Is there a gap in a qubit chain with the moves 001 ↔ 100 and 101 ↔ 110?

Each site of an infinite chain has the states |0⟩, |1⟩, and H = Σhᵢ, where hᵢ acts on 3 consecutive sites as 2P₁ + 3P₂ + (1/2)P₃, with orthogonal projectors on
P₁: 2|001⟩ − |100⟩
P₂: |101⟩ − 2|110⟩
P₃: |011⟩
Bound Δ, the infimum of the positive spectrum over all finite defects and domain walls between zero-energy states.

All bounds are rounded outwards (lower ones down, upper ones up). The percentage width comes from the printed bounds, as does the percentage after “at least”, which is rounded down.

The moves conserve the count N(1). Up to period 3, the repeating patterns on which no term acts are 0 and 1.

Upper bounds. H maps a finite defect in such patterns only to other shapes and positions of it, and any positive level among these is at least Δ (z is the Bloch phase per step, tried at ±1). A search of hundreds of defects for low levels gave these examples:
- …111 0 111… only hops, in steps of 1. On it 10H = 35 − 12z − 12z⁻¹. At z = 1 this is 11/10.
- …000 1 000… only hops, in steps of 2. On it 5H = 10 − 4z − 4z⁻¹. At z = 1 this is 2/5.

On 4 sites, h₁+h₂ splits the strings on which it acts into connected classes:
0001 0100 (and 1 more with this spectrum): [[8,−4], [−4,2]]/5, eigenvalues 0, 2
0011 1001 1010 1100: [[21,−8,0,0], [−8,20,0,−8], [0,0,6,−12], [0,−8,−12,28]]/10, characteristic polynomial 250x⁴ − 1875x³ + 4275x² − 2840x + 12, eigenvalues 0.00425, 1.16, 2.60, 3.74
0101 0110: [[6,−12], [−12,29]]/10, characteristic polynomial 10x² − 35x + 3, eigenvalues (35 − √1105)/20, (35 + √1105)/20
0111: 1/2
1011 1101 1110: [[11,−12,0], [−12,30,−12], [0,−12,24]]/10, characteristic polynomial 50x³ − 325x² + 513x − 144, eigenvalues 0.357, 1.90, 4.24

On 5 sites, h₁+h₂+h₃ has these classes:
00001 00100 10000: [[8,−4,0], [−4,10,−4], [0,−4,2]]/5, eigenvalues 0, 6/5, 14/5
00010 01000: [[8,−4], [−4,2]]/5, eigenvalues 0, 2
00011 01001 01010 01100: [[21,−8,0,0], [−8,20,0,−8], [0,0,6,−12], [0,−8,−12,33]]/10, characteristic polynomial 500x⁴ − 4000x³ + 9725x² − 7185x + 558, eigenvalues 0.0877, 1.17, 2.66, 4.08
00101 00110 10001 10010 10100 11000: [[22,−12,−8,0,0,0], [−12,45,0,−8,0,0], [−8,0,20,0,−8,0], [0,−8,0,20,0,−8], [0,0,−8,0,10,−12], [0,0,0,−8,−12,28]]/10, eigenvalues 0.00410, 1.25, 1.49, 2.82, …
00111 10011 10101 10110 11001 11010 11100: [[21,−8,0,0,0,0,0], [−8,25,0,0,−8,0,0], [0,0,12,−12,−12,0,0], [0,0,−12,35,0,−12,0], [0,−8,−12,0,44,0,−8], [0,0,0,−12,0,30,−12], [0,0,0,0,−8,−12,28]]/10, eigenvalues 0.194, 1.41, 1.57, 2.76, …
01011 01101 01110: [[11,−12,0], [−12,35,−12], [0,−12,29]]/10, eigenvalues 1/2, 23/10, 47/10
01111: 1/2
10111 11011 11101 11110: [[11,−12,0,0], [−12,35,−12,0], [0,−12,30,−12], [0,0,−12,24]]/10, characteristic polynomial 100x⁴ − 1000x³ + 3157x² − 3447x + 1008, eigenvalues 0.458, 1.38, 3.23, 4.93

A short certificate, checked exactly, is M = 0.05{h₁,h₂} + 0.3{h₂,h₃} + 0.44{h₃,h₄} + 0.21{h₄,h₅} + 0.1{h₁,h₃} + 0.35{h₂,h₄} + 0.55{h₃,h₅} + 0.55{h₁,h₄} + 0.45{h₂,h₅} + {h₁,h₅} + ΣᵢΣ_P aᵢ(P) g(P) Pᵢ ≥ 0, where h = Σg(P) P:
projector | g | a₁, a₂, a₃, a₄, a₅ | g − Σa
P₁ | 2 | 0.06, 0.19, 0.5, 0.45, 0.51 | 0.29
P₂ | 3 | 0.2, 0.65, 1.05, 0.6, 0.21 | 0.29
P₃ | 1/2 | 0.03, 0.13, 0.3, 0.05, −0.3 | 0.29
The anticommutators have total weight 1 at each distance up to 4, as in H², and farther terms commute and have products ≥ 0. So the translates of M add up to at most H² − 0.29H, and Δ ≥ 0.29.

Lower bounds. Let εₘ be the least nonzero level of m consecutive terms with open ends. Terms more than 2 apart commute, so their products are ≥ 0, and ‖h‖ ≤ 3. Squaring the block and adding its translates, as Knabe did, then gives Δ ≥ (mεₘ − 2² × 3)/(m − 2), which no length below makes positive. More flexibly, a semidefinite program makes Σᵢⱼhᵢhⱼ/(m − |i − j|) − γΣhᵢ/m + Y⊗1 − 1⊗Y ≥ 0 on the block, where Y acts on the excited states of m − 1 terms, within each class of strings that they connect. Over all translates Y cancels and only distant products are missing, so H² ≥ γH and Δ ≥ γ.
m | largest matrix | εₘ ≥ | in the class of | unknowns in Y | γ | seconds
3 | 7 | 0.00410 | 00101 | 22 | fails (≈ −0.0015) | 0.03
4 | 13 | 0.00426 | 000011 | 80 | 0.39943 | 0.1
5 | 24 | 0.00411 | 0000101 | 283 | 0.399999 | 0.1
6 | 46 | 0.00412 | 00000011 | – | not run | 0.01
7 | 86 | 0.00407 | 000000101 | – | not run | 0.04
8 | 166 | 0.00407 | 0000000011 | – | not run | 0.09
9 | 314 | 0.00406 | 00000000101 | – | not run | 0.2

What mattered at m = 5. Each version of that inequality is limited by a worst block state (uncertified), whose products at distance 0, 1, … add up to about the best γ, in units of its energy. With Y = 0 it has 20, 40, 30, 6, 4% of its energy on successive terms, whereas Y forces equal shares.
version | % of its energy in the leading parts of h | products by distance | γ
Y = 0 | P₃: 37, P₁: 36, P₂: 27 | 1.714, −0.637, −1.694, 0.013, 0.042 | none
no products beyond distance 2 | P₁: 49, P₃: 27, P₂: 24 | 1.848, −0.541, −1.137 | 0.169
full | P₁: 100 | 2.000, ≈0, −1.600, ≈0, ≈0 | 0.399999

So 0.399999 ≤ Δ ≤ 2/5, a width of under 0.001% of the upper bound. The level ε₉ ≤ 0.00407, with 6, 83, 6, 5, <1, <1, ≈0, ≈0, ≈0% of its energy on successive terms, lies at least 98% below Δ: the ends put it inside the bulk gap.